Borromean windows of AAABC and its parts, in exponential wells

Particles move in the three-dimensional continuum at zero total momentum, with H = Σkᵢpᵢ² + gΣxᵢⱼ v(rᵢⱼ), p = −i∇ and v(r) = −exp(−r). Here k = ħ²/2m is 1 for A, 1/3 for B and 1 for C, and x is 0 for AA, 1 for AB, 1.1 for AC and 0 for BC. Like particles are bosons. For AAB, AAC, ABC, AAAB, AAAC, AABC and AAABC, numbered as written, bound the critical g above which H has negative spectrum. Which can be bound while none of their parts is?

Bounds are rounded outwards (lower ones down, upper ones up), which can only narrow a proved window. The table's ratios come from the printed bounds, and are also rounded outwards.

Counting nodes at zero energy shows that p² + gv first binds at g₀ ∈ [1.4457, 1.4458]. So a pair binds at g₀(kᵢ + kⱼ)/x, which is in [1.927, 1.928] for AB and [2.628, 2.629] for AC.
If the kinetic energy T is at least Σaᵢⱼpᵢⱼ², with each pᵢⱼ conjugate to rᵢⱼ, then H ≥ 0 for g ≤ g₀ min(a/x). The naive shares (kᵢ + kⱼ)/(number of bodies − 1) drop each pair's overall motion, and Hall and Post's (kᵢ + kⱼ)(mᵢ + mⱼ)/Σm do not. Better still, take a simplex with squared edges Dᵢⱼ, put (Dⱼₗ − Dᵢₗ)/2Dᵢⱼ of each spectator's pₗ into pᵢⱼ, match T whenever pᵢ = −pⱼ and the rest vanish, and tune D until a is nearly proportional to x. Shares and their equations are exact rationals, used unrounded, and decimals of a/x are rounded down. In the other direction, a trial state has negative energy above g = ⟨T⟩/⟨−Σxv⟩.

AAB. For AB, the naive a/x = 2/3 gives 0.963, and Hall and Post's 16/15 gives 1.542. Edges D₁₂ = 61 and D₁₃ = 35 give p₁₂ = (p₁ − p₂)/2 and p₁₃ = (p₁ − p₃)/2 − (13/35)p₂. Matching needs
a₁₂ + 1.5188 a₁₃ ≈ 2
(1/4) a₁₂ + 1.0165 a₁₃ ≈ 1.333
so T ≈ 0.01260 p₁₂² + 1.309 (p₁₃² + p₂₃²). Now a/x ≥ 1.308, and nothing binds up to 1.890. A Gaussian with ⟨r²⟩ ≈ (26.3, 15.1) has ⟨T⟩ ≤ 0.3920 and ⟨Σxv⟩ ≤ −0.1366, so its energy is negative from g = 2.870.

AAC. For AC, the naive a/x = 10/11 gives 1.314, and Hall and Post's 40/33 gives 1.752. Edges D₁₂ = 38 and D₁₃ = 26 give p₁₂ = (p₁ − p₂)/2 and p₁₃ = (p₁ − p₃)/2 − (3/13)p₂. Matching needs
a₁₂ + (361/338) a₁₃ = 2
(1/4) a₁₂ + (725/676) a₁₃ = 2
so T = (4/363) p₁₂² + (676/363) (p₁₃² + p₂₃²). Now a/x ≥ 1.692, and nothing binds up to 2.446. A Gaussian with ⟨r²⟩ ≈ (22.1, 15.1) has ⟨T⟩ ≤ 0.5574 and ⟨Σxv⟩ ≤ −0.1503, so its energy is negative from g = 3.709.

ABC. For AB and AC, the naive a/x = (2/3, 10/11) gives 0.963, and Hall and Post's (16/15, 8/11) gives 1.051. Edges D₁₂ = 24, D₁₃ = 151 and D₂₃ = 144 give p₁₂ = (p₁ − p₂)/2 − (7/48)p₃, p₁₃ = (p₁ − p₃)/2 + (60/151)p₂ and p₂₃ = (p₂ − p₃)/2 + (127/288)p₁. Matching needs
a₁₂ + 0.0105 a₁₃ + 0.0035 a₂₃ ≈ 1.333
0.4171 a₁₂ + a₁₃ + 0.8854 a₂₃ ≈ 2
0.1254 a₁₂ + 0.8052 a₁₃ + a₂₃ ≈ 1.333
so T ≈ 1.318 p₁₂² + 1.450 p₁₃² + 0.0007546 p₂₃². Now a/x ≥ (1.318, 1.317), and nothing binds up to 1.903. A Gaussian with ⟨r²⟩ ≈ (11.6, 30.6, 29.9) has ⟨T⟩ ≤ 0.3664 and ⟨Σxv⟩ ≤ −0.1227, so its energy is negative from g = 2.987.

AAAB. For AB, the naive a/x = 4/9 gives 0.642, and Hall and Post's 8/9 gives 1.285. Edges D₁₂ = 65 and D₁₄ = 37 give p₁₂ = (p₁ − p₂)/2 and p₁₄ = (p₁ − p₄)/2 − (14/37)(p₂ + p₃). Matching needs
(3/2) a₁₂ + 1.5431 a₁₄ ≈ 2
(1/2) a₁₂ + 1.0296 a₁₄ ≈ 1.333
so T ≈ 0.002205 (p₁₂² + p₁₃² + p₂₃²) + 1.294 (p₁₄² + p₂₄² + p₃₄²). Now a/x ≥ 1.293, and nothing binds up to 1.869. A Gaussian with ⟨r²⟩ ≈ (26.5, 15.1) has ⟨T⟩ ≤ 0.5803 and ⟨Σxv⟩ ≤ −0.2050, so its energy is negative from g = 2.831.

AAAC. For AC, the naive a/x = 20/33 gives 0.876, and Hall and Post's 10/11 gives 1.314. Edges D₁₂ = 136 and D₁₄ = 91 give p₁₂ = (p₁ − p₂)/2 and p₁₄ = (p₁ − p₄)/2 − (45/182)(p₂ + p₃). Matching needs
(3/2) a₁₂ + 1.1168 a₁₄ ≈ 2
(1/2) a₁₂ + 1.1278 a₁₄ ≈ 2
so T ≈ 0.01939 (p₁₂² + p₁₃² + p₂₃²) + 1.765 (p₁₄² + p₂₄² + p₃₄²). Now a/x ≥ 1.604, and nothing binds up to 2.318. A Gaussian with ⟨r²⟩ ≈ (22.6, 15.1) has ⟨T⟩ ≤ 0.7965 and ⟨Σxv⟩ ≤ −0.2255, so its energy is negative from g = 3.533.

AABC. For AB and AC, the naive a/x = (4/9, 20/33) gives 0.642, and Hall and Post's (8/9, 20/33) gives 0.876. Edges D₁₂ = 128, D₁₃ = 80, D₁₄ = 133 and D₃₄ = 116 give p₁₂ = (p₁ − p₂)/2, p₁₃ = (p₁ − p₃)/2 − (3/10)p₂ − (17/160)p₄, p₁₄ = (p₁ − p₄)/2 + (5/266)p₂ + (18/133)p₃ and p₃₄ = (p₃ − p₄)/2 + (53/232)(p₁ + p₂). Matching needs
a₁₂ + (32/25) a₁₃ + 0.4631 a₁₄ ≈ 2
(1/4) a₁₂ + (26/25) a₁₃ + 0.1466 a₁₄ + 0.0737 a₃₄ ≈ 1.333
(1/4) a₁₂ + 0.4051 a₁₃ + 1.2692 a₁₄ + 0.5306 a₃₄ ≈ 2
0.3101 a₁₃ + 0.8073 a₁₄ + a₃₄ ≈ 1.333
so T ≈ 0.02407 p₁₂² + 1.104 (p₁₃² + p₂₃²) + 1.214 (p₁₄² + p₂₄²) + 0.01068 p₃₄². Now a/x ≥ (1.104, 1.103), and nothing binds up to 1.594. A Gaussian with ⟨r²⟩ ≈ (19.9, 12.7, 19.2, 17.0) has ⟨T⟩ ≤ 0.6810 and ⟨Σxv⟩ ≤ −0.2787, so its energy is negative from g = 2.444.

AAABC. For AB and AC, the naive a/x = (1/3, 5/11) gives 0.481, and Hall and Post's (16/21, 0.5194) gives 0.750. Edges D₁₂ = 124, D₁₄ = 77, D₁₅ = 110 and D₄₅ = 86 give p₁₂ = (p₁ − p₂)/2, p₁₄ = (p₁ − p₄)/2 − (47/154)(p₂ + p₃) − (12/77)p₅, p₁₅ = (p₁ − p₅)/2 − (7/110)(p₂ + p₃) + (9/220)p₄ and p₄₅ = (p₄ − p₅)/2 + (33/172)(p₁ + p₂ + p₃). Matching needs
(3/2) a₁₂ + 1.2967 a₁₄ + 0.6354 a₁₅ ≈ 2
(1/2) a₁₂ + 1.0759 a₁₄ + 0.2326 a₁₅ + 0.0949 a₄₅ ≈ 1.333
(1/2) a₁₂ + 0.4747 a₁₄ + 1.3808 a₁₅ + 0.4787 a₄₅ ≈ 2
0.3553 a₁₄ + 0.8777 a₁₅ + a₄₅ ≈ 1.333
so T ≈ 0.005437 (p₁₂² + p₁₃² + p₂₃²) + 0.9980 (p₁₄² + p₂₄² + p₃₄²) + 1.098 (p₁₅² + p₂₅² + p₃₅²) + 0.01478 p₄₅². Now a/x ≥ (0.9979, 0.9983), and nothing binds up to 1.442. A Gaussian with ⟨r²⟩ ≈ (20.9, 13.1, 18.0, 14.2) has ⟨T⟩ ≤ 0.9306 and ⟨Σxv⟩ ≤ −0.4232, so its energy is negative from g = 2.199.

Sums of correlated Gaussians (their number and time in brackets) give upper bounds. A cluster also has negative spectrum once any part of it does, which gives the better upper bound 1.928 for AAB (from AB), 1.928 for ABC (from AB) and 1.928 for AAAB (from AB). The last column is the critical g relative to the g at which one of the cluster's pairs first binds, so it is at most 1.
cluster | critical g ≥ | ≤, small basis | ≤, large basis | ratio
AAB | 1.890 | 1.936 (8, 0.1 s) | 1.929 (32, 1.3 s) | [0.980, 1.000]
AAC | 2.446 | 2.647 (8, 0.1 s) | 2.611 (32, 1.1 s) | [0.930, 0.994]
ABC | 1.903 | 1.959 (8, 0.1 s) | 1.932 (32, 0.6 s) | [0.987, 1.000]
AAAB | 1.869 | 1.957 (6, 0.2 s) | 1.930 (28, 2.3 s) | [0.969, 1.000]
AAAC | 2.318 | 2.620 (6, 0.2 s) | 2.577 (28, 2.4 s) | [0.881, 0.981]
AABC | 1.594 | 1.958 (10, 0.3 s) | 1.928 (48, 3.3 s) | [0.826, 1.000]
AAABC | 1.442 | 1.830 (6, 0.5 s) | 1.802 (28, 8.4 s) | [0.747, 0.936]
For AAB no window below the pair's 1.927 is proved. AAC is bound with no bound part for 2.611 < g ≤ 2.628. For ABC no window below the pair's 1.927 is proved. For AAAB no window below the pair's 1.927 is proved. AAAC has negative spectrum before any pair does, but AAC is only excluded up to 2.446, so which of them binds first is undecided. For AABC no window below the pair's 1.927 is proved. AAABC has negative spectrum before any pair does, but AABC is only excluded up to 1.594, so which of them binds first is undecided.